Stability against breakup of charges (+2, −1, +2, −3) of masses (∞, 10, 3, 1)

Four point charges move in continuous three-dimensional space, with H = Σ pᵢ²/2mᵢ + Σᵢ<ⱼ qᵢqⱼ/rᵢⱼ and ħ = 1. Particles 1 to 4 have charges +2, −1, +2, −3 and masses ∞, 10, 3, 1. E is the bottom of the spectrum. Labels such as 12 name groups of particles. Is there a bound state, and by how much?

All bounds are rounded outwards (lower ones down, upper ones up). Percentages come from the printed numbers and, except the first trial function's, are rounded down.

By the HVZ theorem the continuum starts at the lowest breakup into two fragments. A trial energy proves binding only against lower bounds on those. A fragment with no attraction counts as 0, and a pair with attraction −g/r and ν = 1/mᵢ + 1/mⱼ has −g²/(2ν). Triples are bounded below by a verified local energy (Barta) or by their pairs. Upper bounds come from Gaussians or from their own breakups. Rounded outwards:
12: g = 2, ν = 0.1, energy −20
14: g = 6, ν = 1, energy −18
23: g = 2, ν = 13/30, energy [−4.616, −4.615]
34: g = 6, ν = 4/3, energy −13.5
123: [−20.026, −20.000], not shown to be below its pair 12
124: [−25.089, −25.028], at least 25% below its pair 12
134: [−22.540, −22.493], at least 24% below its pair 14
234: [−13.520, −13.500], not shown to be below its pair 34

The breakups are:
fragments | their charges | energy
12 + 34 | +1, −1 | −33.5
124 + 3 | −2, +2 | [−25.089, −25.028]
14 + 23 | −1, +1 | [−22.616, −22.615]
134 + 2 | +1, −1 | [−22.540, −22.493]
123 + 4 | +3, −3 | [−20.026, −20.000]
234 + 1 | −2, +2 | [−13.520, −13.500]
13 + 24 | +4, −4 | 0
The lowest is 12 + 34. If the lowest breakup has oppositely charged fragments, their 1/r tail binds them. Here every breakup is of that type. So the system is bound whatever a trial function gives.

A first trial function is exp(−Σ aᵢⱼrᵢⱼ²), with a₁₂ = 110, a₁₄ = 0.87, a₂₃ = 0.88, a₃₄ = 5.4 and the rest zero. Its kinetic energy is (3/2)Σaν ≈ (3/2)(110 × 0.1 + 0.87 × 1 + 0.88 × 13/30 + 5.4 × 4/3) ≈ 29.2. Each ⟨1/r⟩ is √(8/(πΩ)), where Ω is the pair's resistance in a network of conductances aᵢⱼ: Ω₁₂ = 0.009058, Ω₁₃ = 0.6164, Ω₁₄ = 0.6167, Ω₂₃ = 0.6157, Ω₂₄ = 0.6173, Ω₃₄ = 0.1714. The potential energy is −2 × 16.77 + 4 × 2.033 − 6 × 2.032 − 2 × 2.034 + 3 × 2.031 − 6 × 3.854 ≈ −58.7. The total, about −29.5, is 12% short of −33.500.

Sums of such Gaussians, with every aᵢⱼ locally optimized as a random search adds terms, under a growing cap on their widths, give in ball arithmetic the upper bounds U. Margins are relative, and rounded down.
Gaussians | U | margin below −33.500 | seconds
1 | −29.6 | −11.7% | 0.03
3 | −33.6 | 0.298% | 0.07
8 | −35.0 | 4.47% | 0.2
20 | −35.520 | 6.02% | 0.9
60 | −35.640 | 6.38% | 2.5
200 | −35.651 | 6.42% | 12

U first passes −33.500 with three Gaussians. The system is bound, by at least 2.15. A separate splitting of H into triples gives E ≥ −37.96, so the binding energy is at most 4.46.

In the last trial state (⟨1/r⟩ is rounded so as to raise the energy, and ⟨r⟩ is uncertified):
pairs | qᵢqⱼ | ⟨1/r⟩ | ⟨r⟩ | ⟨r⟩ of the pair alone
12 | −2 | 19.517 | 0.0777 | 0.0750
13 | +4 | 2.7013 | 0.467 | –
14 | −6 | 3.4328 | 0.437 | 0.250
23 | −2 | 2.7185 | 0.474 | 0.325
24 | +3 | 3.1778 | 0.449 | –
34 | −6 | 4.4286 | 0.337 | 0.333